Forces and potentials from energy bounds for ¹Σ⁺ and ³Σ⁺ in FN¹⁴⁺ at R = 1 bohr

Two electrons move in the continuum around fixed nuclei: F and N are a distance R apart, where R = 1. In atomic units Ĥ = h₁ + h₂ + 1/r₁₂, with h = −∇²/2 − 9/r_F − 7/r_N. Energies omit the nuclear repulsion, 63/1 = 63. The point group is C∞v, of whose rotations about the z axis only multiples of 45° are used to sort the states. In each of the sectors ¹Σ⁺ (totally symmetric) and ³Σ⁺, the levels are E₀ ≤ E₁ ≤ …, with each multiplet counted once. What does an enclosure of E₀ prove about the exact state?

Bounds are rounded outwards (lower ones and ρ down, upper ones up), and the factor 2λ + 2c − s is rounded up. Relative widths come from the printed numbers.

Certified lower bounds on the levels of h include −47.560 (1σ), −33.738 (2σ), −19.317 (3σ) and −15.418 (4σ). Their sums bound the levels of Ĥ, as the repulsion is positive. Bazley's projection, 1/r₁₂ ≥ (Q r₁₂ Q)⁻¹ with Q spanned by the pairs of 30 orbitals, restores part of it:

sector | some low configurations without repulsion | Bazley's E₀ ≥ | Bazley's E₁ ≥
¹Σ⁺ | (1σ)² −95.120, 1σ 2σ −81.298, (2σ)² −67.476 | −90.253 | −80.272
³Σ⁺ | 1σ 2σ −81.298, 1σ 3σ −66.877, 1σ 4σ −62.978 | −80.275 | −65.082

A normalized ψ of K correlated Gaussians has λ = ⟨Ĥ⟩ and r = (Ĥ − λ)ψ. Even with half its kinetic energy, h is certified to stay above −101. So with T the electrons' kinetic energy and any s > 0, Ĥ + c ≥ (T + s)/2 for c = 202 + s/2. Given ρ ≤ E₁ and μ ≥ ⟨r|(Ĥ + c)⁻¹|r⟩, the weighted Temple inequality bounds λ − E₀ by ε = μ(ρ + c)/(ρ − λ). Where Bazley's bound on E₀ is closer, ε is the distance to that. The part χ of ψ orthogonal to the exact state lies above ρ and has ⟨χ|Ĥ − E₀|χ⟩ ≤ ε, so ‖χ‖² ≤ b = ε/(ρ − λ) and ⟨χ|T|χ⟩ ≤ τ = 2ε + (2λ + 2c − s)b. By hydrogen's inequality ⟨χ|1/r|χ⟩ ≤ ‖χ‖‖∇χ‖, its 1/r₁₂ is at most √(bτ), and its Σ1/r over both electrons twice that. For an operator A ≥ 0, √⟨A⟩ obeys the triangle inequality, so the exact mean lies between the two values (√⟨ψ|A|ψ⟩ ± √⟨χ|A|χ⟩)², once the larger is divided by 1 − b. Each step is rounded outwards, with μ covering the rounding of λ, and each ± has one more unit in its last digit for the rounding of the root before it.

¹Σ⁺ has ρ = −80.28, s = 50 and c = 227. Some smaller bases give:

K | λ | μ | ε | b | τ | √(T in ψ) ± √τ | exact T
16 | −89.570 | 0.0131 | 0.207 | 0.0223 | 5.43 | 8.68 ± 2.35 | [40, 125]
32 | −89.5760 | 0.00122 | 0.0193 | 0.00208 | 0.507 | 8.682 ± 0.714 | [63, 89]
64 | −89.57648 | 7.89×10⁻⁵ | 0.00125 | 0.000135 | 0.0329 | 8.682 ± 0.183 | [72.2, 78.6]

At K = 128 (10 s), λ = −89.5765085 and μ = 6.03×10⁻⁶. Rounding up, ε = 0.0000952, b = 0.0000952/9.2965085 = 1.03×10⁻⁵, τ = 2·0.0000952 + 224.85·1.03×10⁻⁵ = 0.00251 and √(bτ) = 0.000161.

A | mean in ψ | its root ± √(bound in χ) | exact mean | relative width
T | 75.37563 | 8.6819 ± 0.0502 | [74.5, 76.3] | 2.4%
1/r₁₂ | 5.30274 | 2.3028 ± 0.0128 | [5.24, 5.37] | 2.5%
Σ1/r_F | 17.35081 | 4.1654 ± 0.0181 | [17.20, 17.51] | 1.8%
Σ1/r_N | 2.01395 | 1.4191 ± 0.0181 | [1.96, 2.07] | 5.5%

³Σ⁺ has ρ = −65.09, s = 50 and c = 227. Some smaller bases give:

K | λ | μ | ε | b | τ | √(T in ψ) ± √τ | exact T
16 | −80.055 | 0.0590 | 0.220 | 0.0148 | 4.05 | 8.05 ± 2.03 | [36, 104]
32 | −80.0776 | 0.00467 | 0.0505 | 0.00337 | 0.923 | 8.049 ± 0.962 | [50, 82]
64 | −80.07956 | 0.000334 | 0.00361 | 0.000241 | 0.0660 | 8.049 ± 0.258 | [60.6, 69.1]

At K = 128 (9.2 s), λ = −80.079687 and μ = 2.52×10⁻⁵. Rounding up, ε = 0.000273, b = 0.000273/14.989687 = 1.83×10⁻⁵, τ = 2·0.000273 + 243.85·1.83×10⁻⁵ = 0.00501 and √(bτ) = 0.000303.

A | mean in ψ | its root ± √(bound in χ) | exact mean | relative width
T | 64.78343 | 8.0488 ± 0.0709 | [63.6, 66.0] | 3.7%
1/r₁₂ | 1.02297 | 1.0114 ± 0.0176 | [0.987, 1.059] | 7.0%
Σ1/r_F | 10.01506 | 3.1647 ± 0.0248 | [9.85, 10.18] | 3.3%
Σ1/r_N | 7.96437 | 2.8221 ± 0.0248 | [7.82, 8.11] | 3.6%

The total energy E is E₀ ∈ [λ − ε, λ] plus the centres' own 63. The virial theorem gives the force on a uniform stretch, −R dE/dR = E + ⟨T⟩:

state | E | E + ⟨T⟩ | dE/dR | the frame tends to
¹Σ⁺ | [−26.5767, −26.5765] | [47.9233, 49.7235] | [−49.8, −47.9] | expand
³Σ⁺ | [−17.0800, −17.0796] | [46.5200, 48.9204] | [−49.0, −46.5] | expand

The exact means are ordered as follows.
T: ³Σ⁺ < ¹Σ⁺
1/r₁₂: ³Σ⁺ < ¹Σ⁺
Σ1/r_F: ³Σ⁺ < ¹Σ⁺
Σ1/r_N: ¹Σ⁺ < ³Σ⁺